5 repelling beads joined by 5 springs

Classical beads a to e move in a plane. Each of the springs ab, bc, bd, cd, ce has the energy r²/2, and each of the 10 pairs of beads adds 1/r³, r being their distance. Springs can cross. Enclose the lowest energy E₀.

Bounds are rounded outwards (lower ones down, upper ones up), the best c down, and energies in other dimensions up. Gaps come from the printed bounds.

For any w > 0, 1/r³ ≥ m(w) − wr²/2 with m = (5/2)(w/3)^(3/5), and equality at w = 3/r⁵. Giving each pair a weight w leaves Σ m(w) plus a quadratic form in the positions, with the matrix Ω = L − L(w), where L is the springs' graph Laplacian and L(w) that of the weights. So Ω ⪰ 0 proves E₀ ≥ Σ m(w).

Equal weights. The degrees are 1, 3, 3, 2, 1, and det(λ − L) = λ(λ² − 5λ + 3)(λ² − 5λ + 5). Its lowest nonzero root, 0.6972, must cover the eigenvalue 5w of L(w), so w = 0.1394 (rounded down) and E₀ ≥ 3.96.

Paths. There are 5, 4, 1 pairs at graph distances D = 1, 2, 3. Try w = c/D⁵. By Cauchy–Schwarz a pair's r² is at most D times the sum of r² along a shortest path, so it loads each spring there by c/D⁴, shared equally among such paths. The loads, divided by c, are
ab bc ce: 1 + 2/16 + 1/81 = 1.1373
bd cd: 1 + 1/16 = 1.0625
Loads up to 1 keep Ω ⪰ 0, so c ≈ 0.879. The unrounded c gives m ≈ 1.1971, 0.1496, 0.0443 and E₀ ≥ 6.62. Testing Ω directly allows c = 0.8911, for 6.681.

Free weights. E is convex in the Gram matrix of the beads, so its minimum in 4 dimensions is easy to find, and its unrounded distances give the best w, here rounded down.
pairs | D | r | w | m
ab ce | 1 | 1.282 | 0.865 | 1.18543
bc | 1 | 1.287 | 0.848 | 1.17140
bd cd | 1 | 1.259 | 0.946 | 1.25084
ac be | 2 | 2.506 | 0.0303 | 0.15868
ad de | 2 | 2.433 | 0.0352 | 0.17362
ae | 3 | 3.600 | 0.00495 | 0.05351
Ω has the diagonal 0.065, 0.311, 0.311, 0.038, 0.065, and exact elimination finds only the positive pivots 0.06, 0.03, 0.02, 0.0005. So E₀ ≥ 6.7620. Weights of 14 digits (<0.01 s) give 6.7649696, and with the best of 150 descents in 2D,
6.7649696 ≤ E₀ ≤ 6.7649697.

Relative to the upper bound, the gap is 41% with equal weights, 2.1% with paths, 1.2% with the best c and under 0.0001% with free weights. The relaxed optimum spans 2 dimensions (numerically), with Σx² = 7.31, 1.78 along its principal axes. In 1D the best found is 7.945.